Proving the ground-state spin of a seven-site piece of the triangular lattice as the repulsion varies

The sites, with one orbital each, lie on a triangular grid:

   1       2   3
 4   5   6
           7

The seven nearest-neighbour bonds are 2–3, 4–5–6–7, 1–4, 1–5 and 2–6. The Hamiltonian is H = −t Σ hᵢⱼ + U Σ nᵢ↑nᵢ↓ + V Σ (nᵢ − 1)(nⱼ − 1), where hᵢⱼ = Σσ (c†ᵢσ cⱼσ + h.c.) hops along a bond. Here t = 1 and V = 1.5 on the bonds, so energies are in units of t.

E(S) is the finite model's lowest energy with nine electrons and total spin S. Which spin is lowest at each point of 3 ≤ U ≤ 8?

Lower bounds are rounded down, intervals where the spin is proved are rounded inwards, and those that contain a crossing outwards. Percentages come from the printed intervals.

The one-electron levels are −2.297, −1.493, −0.640, 0.463, 1 (twice) and 1.967, so nine free electrons leave an open shell, with one in the two orbitals at 1. Values on a grid prove nothing in between, but each E is a minimum of functions linear in U, and so is concave. It therefore lies above the chord through any two lower bounds, between their points, and below the straight line ⟨H(U)⟩ of any one trial state, whose slope is that state's number of doubly occupied sites. The lower bounds below come from verified Cholesky factorizations (the numbers of multiplets are 490 for S = 1/2 and 224 for S = 3/2; 1.0 s in all), and the lines from the lowest state at each point, rounded upwards.

U | E(1/2) ≥ | line above E(1/2) | E(3/2) ≥ | line above E(3/2) | other spins ≥
3 | −0.0221 | −7.7183 + 2.5655U | 0.0864 | −7.3559 + 2.4808U | 2.3825
4 | 2.4694 | −7.2253 + 2.4238U | 2.5140 | −6.9907 + 2.3762U | 4.3825
4.48 | 3.6190 | −6.9869 + 2.3675U | 3.6435 | −6.7991 + 2.331U | 5.3425
5 | 4.8359 | −6.7345 + 2.3141U | 4.8439 | −6.5906 + 2.287U | 6.3825
5.3 | 5.5259 | −6.5941 + 2.2869U | 5.5265 | −6.4727 + 2.2641U | 6.9825
5.5 | 5.9816 | −6.5032 + 2.27U | 5.9779 | −6.3957 + 2.2498U | 7.3825
6 | 7.1069 | −6.2871 + 2.2324U | 7.0945 | −6.2107 + 2.2176U | 8.3825
7 | 9.3083 | −5.9081 + 2.1738U | 9.2851 | −5.8789 + 2.1664U | 10.3825
8 | 11.4602 | −5.5993 + 2.1325U | 11.4318 | −5.6009 + 2.1292U | 12.3825

The lines above E(3/2) from U = 7 and 8 meet at U ≈ 7.47312, at a height of 10.3109. The nearest rival chord, under E(1/2), is at 10.3264 there and clears both ends too, so S = 3/2 on that whole interval. Between U = 5 and 5.3, the chord under E(3/2) minus the line −6.7345 + 2.3141U above E(1/2) goes from 0.0079 to −0.00373, which gives S = 1/2 from 5 up to 5.203. Between U = 5.5 and 5.3, the chord under E(1/2) minus the line −6.3957 + 2.2498U above E(3/2) goes from 0.0034 to −0.00234, which gives S = 3/2 from 5.5 down to 5.382. The points were chosen one at a time, each near the middle of a stretch that was still open, skipping any where the two lowest E(S) nearly tie numerically at both ends. Using every interval's chords and the lines from its two ends, they decide this much:

point added | proved | share of the range left open
3 and 8 | S = 1/2 on (3, 3.36); S = 3/2 on (7.84, 8) | 90%
6 | S = 1/2 on (3, 3.47); S = 3/2 on (5.93, 6.29) and (7.43, 8) | 72%
5 | S = 1/2 on (3, 3.57) and (4.88, 5.12); S = 3/2 on (5.78, 6.29) and (7.43, 8) | 62%
4 | S = 1/2 on (3, 4.46) and (4.5, 5.12); S = 3/2 on (5.78, 6.29) and (7.43, 8) | 37%
7 | S = 1/2 on (3, 4.46) and (4.5, 5.12); S = 3/2 on (5.78, 8) | 14%
5.5 | S = 1/2 on (3, 4.46) and (4.5, 5.17); S = 3/2 on (5.42, 8) | 5.8%
5.3 | S = 1/2 on (3, 4.46) and (4.5, 5.3); S = 3/2 on (5.38, 8) | 2.4%
4.48 | S = 1/2 on (3, 5.3); S = 3/2 on (5.38, 8) | 1.6%

The doublet and the quartet cross somewhere in 5.30 ≤ U ≤ 5.38. At U = 5.3 their lines' slopes are 2.2869 and 2.2641, so raising U favours the quartet.